Four bosons in a box with a barrier, in one dimension

Four bosons (ħ = m = 1) move in the continuum between hard walls at x = ±4, in the potential v(x) = 4χ[−0.25, 0.25], where χ is 1 on its interval and 0 elsewhere. They have the Gaussian repulsion w(r) = 2 exp(−r²). E is the lowest level, and E′ the second level.

Bounds, including those on one-particle levels and Onsager's cost, are rounded outwards (lower ones down, upper ones up). Tabulated gaps come from the printed numbers.

The lowest one-particle levels are:
orbital | free wavenumber | energy to first order in v | certified at least
1 | (1/8)π | 0.077 + 0.498 | 0.263
2 | (1/4)π | 0.308 + 0.006 | 0.313
3 | (3/8)π | 0.694 + 0.486 | 1.055
4 | (1/2)π | 1.234 + 0.025 | 1.254
5 | (5/8)π | 1.928 + 0.462 | 2.383
Dropping w gives E ≥ 4 × 0.263 = 1.052.

Onsager: w is positive definite, so the four particles with countercharges 0.8, 1, 1 and 0.8 at −2.75, −1.25, 1.25 and 2.75 have energy ≥ 0, self-terms included. In place of their repulsion, v gains 0.8w(|x + 2.75|) + w(|x + 1.25|) + w(|x − 1.25|) + 0.8w(|x − 2.75|), at a cost of ½(4 + 0.8² + 1² + 1² + 0.8²)w(0) + 1.6w(1.5) + w(2.5) + 1.6w(4) + 0.64w(5.5) ≤ 7.622. The new levels give E ≥ 4 × 2.100 − 7.622 = 0.778, worse than dropping w.

A preliminary trial state gives E ≤ 2.93. Bazley's inequality w ≥ P[P(w + c)⁻¹P]⁻¹P − c holds for any projection P and shift c > 0. If P keeps the orbital products with energy under the cutoff 2.93 + 6c, all others stay at or above 2.93, and a finite matrix gives the bound. Projected singly, the pairs in the orbitals (1,1,1,1), even or odd under exchange, would trade means for harmonic means:
pair | number | ⟨w⟩ | 1/⟨1/(w + 0.2)⟩ − 0.2
(1,1) even | 6 | 0.537 | 0.122
First order is about 1.052 + 6 × 0.537 ≈ 4.274. The cutoff 4.13 keeps 41 states and gives 2.724. The best trial state's main configurations in the first eight orbitals have these uncertified weights.
orbitals | energy | in that matrix's lowest state | in the best trial state
(1,1,1,1) | 4 × 0.263 = 1.052 | 0.4379 | 0.4122
(1,1,2,2) | 2 × 0.263 + 2 × 0.313 = 1.152 | 0.2054 | 0.1941
(2,2,2,2) | 4 × 0.313 = 1.252 | 0.1790 | 0.1771
(1,2,3,4) | 0.263 + 0.313 + 1.055 + 1.254 = 2.885 | 0.0579 | 0.0663
(1,1,3,3) | 2 × 0.263 + 2 × 1.055 = 2.636 | 0.0300 | 0.0302
(1,1,1,5) | 3 × 0.263 + 2.383 = 3.172 | 0.0248 | 0.0259
(1,1,4,4) | 2 × 0.263 + 2 × 1.254 = 3.034 | 0.0193 | 0.0216
all others | – | 0.0457 | 0.0726

Rayleigh–Ritz gives upper bounds, and gaps are relative to w's effect, 1.86.
c | cutoff | states | lower | upper | gap | time
0.2 | 4.13 | 41 | 2.72 | 2.98 | 14% | 30 ms
0.7 | 7.13 | 122 | 2.902 | 2.920 | 0.97% | 40 ms
1.5 | 11.93 | 348 | 2.91371 | 2.91453 | 0.044% | 80 ms
3 | 20.93 | 1069 | 2.91419 | 2.91442 | 0.012% | 0.51 s
So 2.91419 ≤ E ≤ 2.91442. Even without w, the enclosures of the orbital energies would leave a gap of 0.00015. The trial state has ⟨Σw⟩ ≈ 1.36 and largest natural occupations 2.372, 1.288, 0.178, 0.148.

The same method encloses the other states.
state | bound without w | main orbitals and weight | lower | upper | minus E
second level | 1.102 | (1,1,1,2), 32% | 3.66578 | 3.66611 | [0.75136, 0.75192]
third level | 1.152 | (2,2,2,2), 46% | 3.76792 | 3.76816 | [0.85350, 0.85397]

Other repulsions give:
w | E | E′ − E
0.2 exp(−r²) | [1.31523, 1.31541] | [0.14891, 0.14923]
0.5 exp(−r²) | [1.64537, 1.64558] | [0.27042, 0.27084]
exp(−r²) | [2.12839, 2.12862] | [0.45298, 0.45356]
3 exp(−r²) | [3.5048, 3.5063] | [1.0120, 1.0148]